Replacing the long-range repulsion in a 12-dot piece of the triangular lattice by a short-range lower bound

The dots, with one orbital each, lie on a triangular grid:

             1
           2
 3   4   5   6
   7       8   9  10
                11  12

The 17 nearest-neighbour bonds are 1–2, 3–4–5–6, 8–9–10–11–12, 2–5, 2–6, 3–7, 4–7, 5–8, 6–8, 6–9, 9–11 and 10–12. The Hamiltonian is H = −t Σ hᵢⱼ + U Σ nᵢ↑nᵢ↓ + Σ Vᵢⱼnᵢnⱼ, where hᵢⱼ = Σσ (c†ᵢσ cⱼσ + h.c.) hops along a bond. Here t = 1 and U = 6, so energies are in units of t. The last sum has each pair of dots once. At r spacings apart, Vᵢⱼ is 3/r rounded to 0.01.

E₀ is the lowest energy of this finite extended Hubbard model with four electrons. How much of the repulsion can a short-range model keep, while staying below it as an operator?

Bounds are rounded outwards (lower ones down, upper ones up), and the uniform repulsion W is rounded down. Errors come from the printed numbers.

Up to one-body terms the repulsion is ½Σᵢⱼ Vᵢⱼnᵢnⱼ, with Vᵢᵢ = U. Some of its rows are:
dot 1: 6.00, 3.00, 0.87, 1.13, 1.50, 1.73, 0.83, 1.13, 1.13, 1.00, 0.83, 0.75
dot 2: 3.00, 6.00, 1.13, 1.73, 3.00, 3.00, 1.13, 1.73, 1.50, 1.13, 1.00, 0.83
dot 3: 0.87, 1.13, 6.00, 3.00, 1.50, 1.00, 3.00, 1.13, 0.83, 0.65, 0.69, 0.57
dot 4: 1.13, 1.73, 3.00, 6.00, 3.00, 1.50, 3.00, 1.73, 1.13, 0.83, 0.87, 0.69
dot 5: 1.50, 3.00, 1.50, 3.00, 6.00, 3.00, 1.73, 3.00, 1.73, 1.13, 1.13, 0.87
dot 6: 1.73, 3.00, 1.00, 1.50, 3.00, 6.00, 1.13, 3.00, 3.00, 1.73, 1.50, 1.13

Put xᵢ = nᵢ − ρᵢ, with ρ = (0.36, 0.37, 0.44, 0.24, 0.26, 0.3, 0.34, 0.24, 0.31, 0.35, 0.36, 0.43) rounded from the density of H's numerical ground state and adjusted so that Σxᵢ = 0; all eigenvalues below are on such neutral vectors. If V − W is positive semidefinite on them, dropping ½x·(V − W)x can only lower the energy. This is Onsager's argument, and it leaves the repulsion W and a one-body potential. The simpler model's ground state, tried in the full H, also gives an upper bound. A uniform on-site W can be as large as V's least eigenvalue, 1.840, whose charge pattern is (0.09, −0.16, 0.10, −0.34, 0.54, −0.24, 0.09, −0.35, 0.50, −0.21, −0.20, 0.17). With W = 1.83, the dropped term's mean in H's numerical ground state is spread over V's eigenvectors as follows.

eigenvalue v | ⟨x²⟩ along it | ½(v − 1.83)⟨x²⟩
1.840 | 0.2914 | 0.001
2.043 | 0.3332 | 0.035
2.391 | 0.3108 | 0.087
2.914 | 0.3323 | 0.180
2.974 | 0.3656 | 0.209
3.127 | 0.3092 | 0.201
3.300 | 0.2966 | 0.218
4.160 | 0.2576 | 0.300
6.221 | 0.1748 | 0.384
8.213 | 0.0715 | 0.228
10.801 | 0.0523 | 0.235

A small semidefinite program then chooses, for each of three ranges, a W that is positive semidefinite on neutral vectors and makes that mean nearly least, and V − W ⪰ 0 is checked exactly after rounding. The longest-ranged W is not shown. The table has each entry where some W isn't 0.

dot or pair | V | W on-site | W up to one bond
1 | 6.00 | 3.71 | 4.60
2 | 6.00 | 1.34 | 3.82
3 | 6.00 | 2.95 | 4.44
4 | 6.00 | 2.10 | 3.41
5 | 6.00 | 1.41 | 3.47
6 | 6.00 | 2.35 | 3.17
7 | 6.00 | 2.89 | 3.79
8 | 6.00 | 2.13 | 3.48
9 | 6.00 | 0.85 | 3.35
10 | 6.00 | 2.69 | 4.22
11 | 6.00 | 2.70 | 3.86
12 | 6.00 | 2.37 | 4.59
1–2 | 3.00 | 0 | 1.43
2–5 | 3.00 | 0 | 0.85
2–6 | 3.00 | 0 | 0.80
3–4 | 3.00 | 0 | 1.10
3–7 | 3.00 | 0 | 1.25
4–5 | 3.00 | 0 | 0.87
4–7 | 3.00 | 0 | 0.80
5–6 | 3.00 | 0 | 0.76
5–8 | 3.00 | 0 | 0.82
6–8 | 3.00 | 0 | 0.78
6–9 | 3.00 | 0 | 0.93
8–9 | 3.00 | 0 | 0.79
9–10 | 3.00 | 0 | 1.03
9–11 | 3.00 | 0 | 0.76
10–11 | 3.00 | 0 | 1.22
10–12 | 3.00 | 0 | 1.58
11–12 | 3.00 | 0 | 1.37

Each interacting model's energy is certified by Cholesky factorization in every spin sector, in about 2.4 s. The best determinant found, with Sᶻ = 1, gives −1.367, which is 0.257 above the last row's upper bound. Errors are measured from that bound, as shares of this correlation energy.

W | largest eigenvalue of V − W | dropped term's mean in H's state | Σ⟨nᵢ↑nᵢ↓⟩ in the simpler model | E₀ ≥ | E₀ ≤ | lower bound's error
none (Hartree) | 10.80 | 4.636 | 0.42 | −7.119 | −0.022 | 2138%
uniform on-site | 8.97 | 2.078 | 0.24 | −4.091 | −0.838 | 960%
on-site | 8.47 | 1.419 | 0.19 | −3.374 | −1.086 | 681%
up to one bond | 4.23 | 0.461 | 0.11 | −2.113 | −1.588 | 190%
up to two bonds | 2.15 | 0.169 | 0.09 | −1.800 | −1.616 | 68%
all of V | 0.00 | 0.000 | 0.09 | −1.625 | −1.624 | –

Cutting V off in the fluctuations x, while keeping the one-body potential, isn't safe. Taking U alone or U and the bonds' Vᵢⱼ as W leaves least eigenvalues of −4.16 and −4.80 in V − W, and gives energies of about 1.908 and −1.386, both above E₀.